Ground-state bootstrap of two coupled Kerr oscillators with one- and two-photon driving

Bosonic modes a and b have, with no cut-off on the number of quanta,
  H = a†²a² − a†a − 0.5(a†² + a²) + 0.5b†²b² + b†b − 2(b† + b) + 0.5(a†b + b†a).
Bound its lowest eigenvalue E₀ on both sides.

Bounds, including derived ones, are rounded outwards (lower ones down, upper ones up). Widths and growth factors come from the printed numbers, and keep two significant digits.

Means are taken in a ground state, averaged over complex conjugation, so they are real. The equations of motion are
  [a, H] = 2a†a² − a† − a + 0.5b
  [b, H] = b†b² + 0.5a + b − 2
Stationarity, ⟨[O, H]⟩ = 0, gives
  O = a: 2⟨a†a²⟩ − 2⟨a⟩ + 0.5⟨b⟩ = 0
  O = b: ⟨b†b²⟩ + 0.5⟨a⟩ + ⟨b⟩ − 2 = 0
  O = a²: 4⟨a†a³⟩ − 2⟨a†a⟩ + ⟨ab⟩ − 1 = 0
  O = a†b: −2⟨a†b†a²⟩ + ⟨b†²ab⟩ + 0.5⟨a†a⟩ + ⟨ab⟩ + 2⟨b†a⟩ − 0.5⟨b†b⟩ − 2⟨a⟩ = 0
  O = ab: 2⟨a†a²b⟩ + ⟨b†ab²⟩ + 0.5⟨a²⟩ − ⟨b†a⟩ + 0.5⟨b²⟩ − 2⟨a⟩ = 0
No operator lowers the ground energy, so ⟨O†[H, O]⟩ ≥ 0:
  O = a: −2⟨a†²a²⟩ + ⟨a²⟩ + ⟨a†a⟩ − 0.5⟨b†a⟩ ≥ 0
  O = a†: 2⟨a†²a²⟩ − ⟨a²⟩ + 3⟨a†a⟩ + 0.5⟨b†a⟩ − 1 ≥ 0
  O = b: −⟨b†²b²⟩ − 0.5⟨b†a⟩ − ⟨b†b⟩ + 2⟨b⟩ ≥ 0
  O = b†: ⟨b†²b²⟩ + 0.5⟨b†a⟩ + 3⟨b†b⟩ − 2⟨b⟩ + 1 ≥ 0
  O = a†a: 2⟨a²⟩ − 0.5⟨b†a⟩ ≥ 0
  O = a†b: 2⟨a†²b†a²b⟩ − ⟨a†b†²ab²⟩ − 0.5⟨a†b†a²⟩ − ⟨b†a²b⟩ + 2⟨a†b†ab⟩ + 0.5⟨b†²ab⟩ − ⟨b†²b²⟩ + 2⟨a†ab⟩ − 0.5⟨b†a⟩ − 2⟨b†b⟩ + 2⟨b⟩ ≥ 0

For a short certificate, H equals −5.1 + v†Gv, where the positive pivots of G's Gaussian elimination show that it is a sum of squares:
  v = (a², b†b, a†a, b, a, b†, a†, 1), G = [0.2694, 0, 0, 0, 0.0553, 0, 0, −0.2602; 0, 0.5, 0, 0.362, 0.0382, −0.362, −0.0382, −0.6878; 0, 0, 0.7306, −0.0498, −0.4533, 0.0498, 0.398, −1.181; 0, 0.362, −0.0498, 1.5541, 0.4378, 0, −0.0197, −1.775; 0.0553, 0.0382, −0.4533, 0.4378, 0.4097, 0.0197, −0.2398, 0.2293; 0, −0.362, 0.0498, 0, 0.0197, 0.3215, 0.0622, 0.137; 0, −0.0382, 0.398, −0.0197, −0.2398, 0.0622, 0.2217, −0.6273; −0.2602, −0.6878, −1.181, −1.775, 0.2293, 0.137, −0.6273, 4.5568], pivots ≈ 0.27, 0.50, 0.73, 1.3, 0.0026, 0.0013, 9.5×10⁻⁴, 0.017
So E₀ ≥ −5.1.

By themselves, squares O†O with O above degree 2 add nothing, since their leading terms can't cancel. They count in the rows that impose both ⟨O†O⟩ ≥ 0 and ⟨O†[H, O]⟩ ≥ 0. The table has the least and greatest ⟨H⟩ that the constraints allow, for all O up to a degree, from exactly checked semidefinite duals. The width between them is relative to 0.351, the best upper bound's gain over the best coherent state, whose energy is about −4.629.

constraints | free moments | lower | upper | width | seconds
squares only | 37 | −4.9892 | none | — | 0.05
both, degree 2 | 51 | −4.9867 | −2.622 | 6.7 | 0.2
both, degree 3 | 120 | −4.9804994 | −4.685 | 0.84 | 2
both, degree 4 | 228 | −4.980492240 | −4.980492238 | 5.7×10⁻⁹ | 35

A trial state with 30 oscillator states a mode gives E₀ ≤ −4.980492239. With constraints left out at degree 3, each bound's distance from the opposite end of the best interval, [−4.980492240, −4.980492239], grows by the factor in brackets:

restriction | lower | upper
O above degree 2 only annihilates | −4.9817 (×170) | −2.851 (×7.2)
O above degree 2 has at most one creation operator | −4.98115 (×92) | −3.149 (×6.2)
no O above degree 2 mixes modes | −4.98061 (×16) | −3.818 (×3.9)
⟨O†[H, O]⟩ ≥ 0 only to degree 2, stationarity kept | −4.98069 (×28) | −3.394 (×5.4)
⟨O†O⟩ only to degree 2 | −4.9828 (×320) | −3.397 (×5.4)

With ⟨H⟩ at most the trial state's energy, the constraints bound other means, beside uncertified values.

mean of | certified at degree 3 | an optimum with squares only
a†a | [1.45163, 1.45172] | 1.47
b†b | [1.38854, 1.38858] | 1.38
a†²a² | [1.43578, 1.43594] | 1.43
a† + a | [−2.29448, −2.29431] | −2.23
a†² + a² | [2.20257, 2.20268] | 2.23
a†b + b†a | [−2.70611, −2.70592] | −2.64
a†b† + ab | [−2.58357, −2.58339] | −2.52
a†b†ab | [1.94875, 1.94885] | 1.96

The best coherent state, rounded to a = −1.1 and b = 1.1, gives E₀ ≤ −4.623. The ratio ⟨a†²a²⟩/⟨a†a⟩² is in [0.6812, 0.6815], so the number distribution is narrower than Poisson's. The variance of a + a† is in [0.8411, 0.8423], below the vacuum's 1. The covariance of a†a and b†b is negative, in [−0.06708, −0.06679].